Anticommutation bounds for the Γ model on a pair of 4-rings joined by one bond

With Pauli matrices X, Y, Z on 8 sites, H is the sum of
YᵢZⱼ + ZᵢYⱼ on i–j = 1–4, 5–6
XᵢZⱼ + ZᵢXⱼ on i–j = 1–2, 3–4, 5–8, 6–7
XᵢYⱼ + YᵢXⱼ on i–j = 1–5, 2–3, 7–8
Bound its lowest eigenvalue E₀.

Bounds, including those on the stars' eigenvalues, are rounded outwards (lower ones down, upper ones up). Percentages come from the printed bounds.

The 18 terms alone give E₀ ≥ −18×1 = −18. If strings P anticommute in pairs, (Σ cP)² = Σ c². Split H into such groups, and add up their minima:
  Y₁Z₄ + X₁Z₂ ≥ −√2
  Z₁Y₄ + X₃Z₄ ≥ −√2
  Y₅Z₆ + Z₅X₈ + Y₁X₅ ≥ −√3
  Z₅Y₆ + X₅Z₈ + X₁Y₅ ≥ −√3
  Z₁X₂ + Y₂X₃ ≥ −√2
  Z₃X₄ + X₂Y₃ ≥ −√2
  X₆Z₇ + X₇Y₈ ≥ −√2
  Z₆X₇ + Y₇X₈ ≥ −√2
So E₀ ≥ −6×√2 − 2×√3 ≥ −11.950.

Halving some terms between two groups does better:
  Y₁Z₄ + Z₁X₂ + 0.5X₁Y₅ ≥ −1.5
  Z₁Y₄ + X₁Z₂ + 0.5Y₁X₅ ≥ −1.5
  Y₅Z₆ + Z₅X₈ + 0.5Y₁X₅ ≥ −1.5
  Z₅Y₆ + X₅Z₈ + 0.5X₁Y₅ ≥ −1.5
  X₃Z₄ + X₂Y₃ ≥ −√2
  Z₃X₄ + Y₂X₃ ≥ −√2
  X₆Z₇ + X₇Y₈ ≥ −√2
  Z₆X₇ + Y₇X₈ ≥ −√2
So E₀ ≥ −4×1.5 − 4×√2 ≥ −11.657.

Or split H into stars, each with half of each of one site's bonds. Their lowest eigenvalues are at least −1.708 for {1,5} and −1.367 for {2,3,4,6,7,8}, so E₀ ≥ −11.618.

From above, take a stabilizer state with Y₁Z₄ = Z₁Y₄ = X₅Z₈ = Z₅X₈ = X₆Z₇ = Z₆X₇ = X₂Y₃ = Y₂X₃ = −1. The other 10 terms average 0, as each anticommutes with one of these (Y₅Z₆ with X₅Z₈, Z₅Y₆ with X₅Z₈, X₁Z₂ with Y₁Z₄, Z₁X₂ with Y₁Z₄, X₃Z₄ with Z₁Y₄, Z₃X₄ with Y₁Z₄, X₁Y₅ with Y₁Z₄, Y₁X₅ with Z₁Y₄, …). So E₀ ≤ −8×1 = −8.

Diagonalization certifies −9.71185 ≤ E₀ ≤ −9.71184. Relative to that upper bound, the groups are 20% off, the stars 20% and the stabilizer state 18%. A moment bound minimizes ⟨H⟩ requiring only ⟨O†O⟩ ≥ 0, for O in the span of 1 and:
  the 24 single Paulis (44 moments after symmetry): no gain over −18
  the 18 terms, knowing only which anticommute (Lovász): E₀ ≥ −11.657, 20% off
  the terms, with their true products (72 moments): E₀ ≥ −11.657, 20% off
  + all strings on a site or bond (285 moments): E₀ ≥ −9.895, 1.9% off
  + products of touching terms (514 moments, 0.2 s): E₀ ≥ −9.726, 0.15% off
  + products of any two terms (989 moments, 1 s): E₀ ≥ −9.71185, <0.001% off

Uncertified means of each type of term:
term | Lovász | last relaxation | a ground state
YZ | −0.667 | −0.816 | −0.816
ZY | −0.667 | −0.710 | −0.710
XZ | −0.687 | −0.356 | −0.356
ZX | −0.687 | −0.245 | −0.245
XY | −0.582 | −0.709 | −0.709
YX | −0.582 | −0.709 | −0.709